BH₂⁶⁺ as an isosceles triangle with an apex of 40°: a two-sided bound from Temple's inequality, with the next level bounded by Sturmians

An electron moves around these fixed nuclei, with positions (x, y, z) in bohr:
  1: charge 5 at (−0.005, 0, 0)
  2: charge 1 at (0.333, 0.123, 0)
  3: charge 1 at (0.333, −0.123, 0)
E is the ground-state energy. In atomic units, without the constant repulsion between the nuclei, H = −∇²/2 + V, where V is the sum over the nuclei of −(charge)/(distance from the nucleus). Write Δ for ∇².
A variational calculation with many Gaussians gives E ≈ −17.947 (computed). It guides the search, but the proof does not rely on it. The task is to bound E from both sides, without a basis set. Proved bounds are rounded outwards at each step, and the window comes from the printed bounds.

Let E₁ be the next level among states that are even in y and z, as the lowest one is. On these states (H − E)(H − E₁) ≥ 0, as no level lies between. For a trial state with mean ⟨H⟩ < E₁ and variance σ² = ⟨H²⟩ − ⟨H⟩², that gives
  ⟨H⟩ − σ²/(E₁ − ⟨H⟩) ≤ E ≤ ⟨H⟩ (Temple's inequality).
E₁ may be replaced by a proved lower bound that is still above ⟨H⟩, but not by a variational estimate, which is too high. So first bound E₁ from below.

Let T = (k² − ∇²)/2. By the Birman–Schwinger principle, H has as many levels below −k²/2 as −kT⁻¹V has eigenvalues above k. For one nucleus of charge Z, that operator's eigenvalues are Z/n, and its eigenfunctions are the Sturmians of shell n, which are hydrogen-like orbitals that all have the exponent k. Keep the shells n ≤ N on each nucleus, and raise its other eigenvalues to Z/(N + 1). In the inner product ⟨f|T|g⟩, that gives
  −kT⁻¹V ≤ C + F,
where the number C is the sum of Z/(N + 1) over the nuclei, and F is the sum of Z(1/n − 1/(N + 1)) times the projection on each shell that is kept. F has finite rank, so its eigenvalues are those of a small matrix of the Sturmians' overlaps. These are polynomials times exponentials, such as (1 + kR) exp(−kR) for two 1s Sturmians a distance R apart. If C plus F's second largest eigenvalue on these states is at most k, then E₁ ≥ −k²/2. Each step tries one more shell on each group of nuclei, up to N = 3, and keeps the best if it gains enough. Here are the smallest such k, rounded up, as shells are added, where N is listed for the groups of nuclei {1} and {2, 3}:
  N | size of the matrix | C | k | F's two largest eigenvalues | −k²/2, rounded down
  1, 1 | 2 | 3.500 | 3.96 | 2.916, 0.456 | −7.9
One more step, not shown, raises the bound by less than 5% of its distance from the computed E, so it is not kept. At k = 3.96, the condition was verified in interval arithmetic, which proves E₁ ≥ −7.9.

Terms that are alike share a coefficient, and are written as sums:
  Σ is over all the nuclei
  Σ_A is over nucleus 1
  Σ_K is over the pair (2, 3), 0.25 apart
  Σ_L is over the pairs (1, 2) and (1, 3), 0.36 apart
Inside a sum, a is the electron's distance from the first nucleus and b from the second. So |∇a| = 1 and Δa = 2/a, and c = ∇a·∇b is the cosine of the angle between the directions to the two nuclei. Also r² = x² + y² + z².

Now take ψ = P, with P a combination of Slater-like functions, so that Hψ = VP − ΔP/2. The variance is the mean square of Hψ/ψ − ⟨H⟩, the deviation of the local energy. The tables of regions show where that is large, but do not steer the search. Each round scans a fixed list of functions, with exponents and constants sized from the variational calculation, skipping any that are nearly combinations of those in use. Of the candidates that do not raise ⟨H⟩ too far, it keeps the one that gives the least σ². The others shown are sampled afterwards, favouring a low σ² or ⟨H⟩ but leaving out near-ties with the one kept. These rounds are only computed, and the last state is then treated rigorously.

Using the computed E, draw an exponent at random near 0.9√(−2E), and round it. Start with equal orbitals on all the nuclei, P = Σ(exp(−5.5a)).
Then ⟨H⟩ ≈ −14.5 and σ² ≈ 170. Temple's correction is about 170/6.6 ≈ 26.

Round 1. The variance comes from these regions:
  region | probability | share of σ² | mean deviation there
  within 0.1 of nucleus 1 | 3% | 7% | −19
  within 0.1 of nucleus 2 or 3 | 7% | 74% | 29
  in between | 84% | 19% | −2
  over 0.5 from every nucleus | 6% | under 0.5% | −2.2
Some of the candidates have these Laplacians:
  f = Σ_K((a² − b²) exp(−15a) + (b² − a²) exp(−15b)), Δf = Σ_K((−90a + 30b²/a + 225a² − 225b² + 60bc) exp(−15a) + (30a²/b − 90b − 225a² + 60ac + 225b²) exp(−15b)).
  f = Σ_L((a² − b²) exp(−10a)), Δf = Σ_L((−60a + 20b²/a + 100a² − 100b² + 40bc) exp(−10a)).
  f = Σ_L((a + b) exp(−2.75a − 2.75b)), Δf = Σ_L((2/a − 5.5(a + b)/a + 2/b − 5.5(a + b)/b − 11(1 + c) + 15.125(1 + c)(a + b)) exp(−2.75a − 2.75b)).
  f = Σ_A(exp(−5.5a)), Δf = Σ_A((30.25 − 11/a) exp(−5.5a)).
  f = Σ_L(exp(−4.4a − 1.1b)), Δf = Σ_L((−8.8/a − 2.2/b + 1.21(17 + 8c)) exp(−4.4a − 1.1b)).
  f = Σ_L((b − a) exp(−5.5b)), Δf = Σ_L((−2/a + 2/b − 22 + 11a/b − 30.25a + 30.25b + 11c) exp(−5.5b)).
  f = Σ_L(exp(−5.5a)/(1 + b)), Δf = Σ_L((−11/(a(1 + b)) + 30.25/(1 + b) − 2/(b(1 + b)²) + 11c/(1 + b)² + 2/(1 + b)³) exp(−5.5a)).
With the coefficients that minimize σ² for each of the 90 candidates, the results include:
  function | its coefficient | ⟨H⟩ | σ²
  Σ_K((a² − b²) exp(−15a) + (b² − a²) exp(−15b)) | 5.5 | −14.93 | 77.5
  Σ_L((a² − b²) exp(−10a)) | −1.1 | −14.87 | 168
  Σ_L((a + b) exp(−2.75a − 2.75b)) | 5.6 | −14.84 | 69.2
  Σ_A(exp(−5.5a)) | 13 | −17.87 | 5.92
  Σ_L(exp(−4.4a − 1.1b)) | 28 | −17.86 | 6.72
  Σ_L((b − a) exp(−5.5b)) | 1.7 | −16.97 | 32.7
  Σ_L(exp(−5.5a)/(1 + b)) | 10 | −17.87 | 7.08
Keep Σ_A(exp(−5.5a)). Rounded, P = Σ(exp(−5.5a)) + 13 Σ_A(exp(−5.5a)).
Then ⟨H⟩ ≈ −17.87 and σ² ≈ 5.9. Temple's correction is about 5.9/10 ≈ 0.59.

Round 2. The variance comes from these regions:
  region | probability | share of σ² | mean deviation there
  within 0.1 of nucleus 1 | 9% | 49% | 3
  within 0.1 of nucleus 2 or 3 | 2% | 14% | 2
  in between | 83% | 36% | −0.5
  over 0.5 from every nucleus | 6% | 1% | 0.9
Some of the candidates have these Laplacians:
  f = Σ_L(a exp(−5.5b)), Δf = Σ_L((2/a − 11a/b + 30.25a − 11c) exp(−5.5b)).
  f = x exp(−10√(0.05 + r²)), Δf = (100r²x/(0.05 + r²) + 10r²x/((0.05 + r²)√(0.05 + r²)) − 50x/√(0.05 + r²)) exp(−10√(0.05 + r²)).
  f = Σ_L(exp(−2.75a − 2.75b)), Δf = Σ_L((−5.5/a − 5.5/b + 15.125(1 + c)) exp(−2.75a − 2.75b)).
  f = Σ_K((a² − b²) exp(−10a) + (b² − a²) exp(−10b)), Δf = Σ_K((−60a + 20b²/a + 100a² − 100b² + 40bc) exp(−10a) + (20a²/b − 60b − 100a² + 40ac + 100b²) exp(−10b)).
With the coefficients that minimize σ² for each of the 88 candidates, the results include:
  function | its coefficient | ⟨H⟩ | σ²
  Σ_L(a exp(−5.5b)) | −1.3 | −17.854 | 4.54
  x exp(−10√(0.05 + r²)) | 41 | −17.922 | 4.32
  Σ_L(exp(−4.4a − 1.1b)) | 8.6 | −17.932 | 0.355
  Σ_L(exp(−5.5a)/(1 + b)) | 3.9 | −17.901 | 5.26
  Σ_L(exp(−2.75a − 2.75b)) | 120 | −17.935 | 0.232
  Σ_K((a² − b²) exp(−10a) + (b² − a²) exp(−10b)) | 4.4 | −17.887 | 4.53
Keep Σ_L(exp(−2.75a − 2.75b)). Rounded, P = Σ(exp(−5.5a)) + 440 Σ_A(exp(−5.5a)) + 120 Σ_L(exp(−2.75a − 2.75b)).
Then ⟨H⟩ ≈ −17.935 and σ² ≈ 0.23. Temple's correction is about 0.23/10 ≈ 0.023.
In one more round, the best candidate needs very large coefficients, so stop here.

For the last state kept, integration with interval arithmetic on boxes, with separate bounds at the nuclei and far away, gives −17.9365 ≤ ⟨H⟩ ≤ −17.9327 and σ² ≤ 0.236. Temple's correction is at most 0.236/10.0 ≤ 0.0236, which proves −17.9601 ≤ E ≤ −17.9327, a window of 0.027.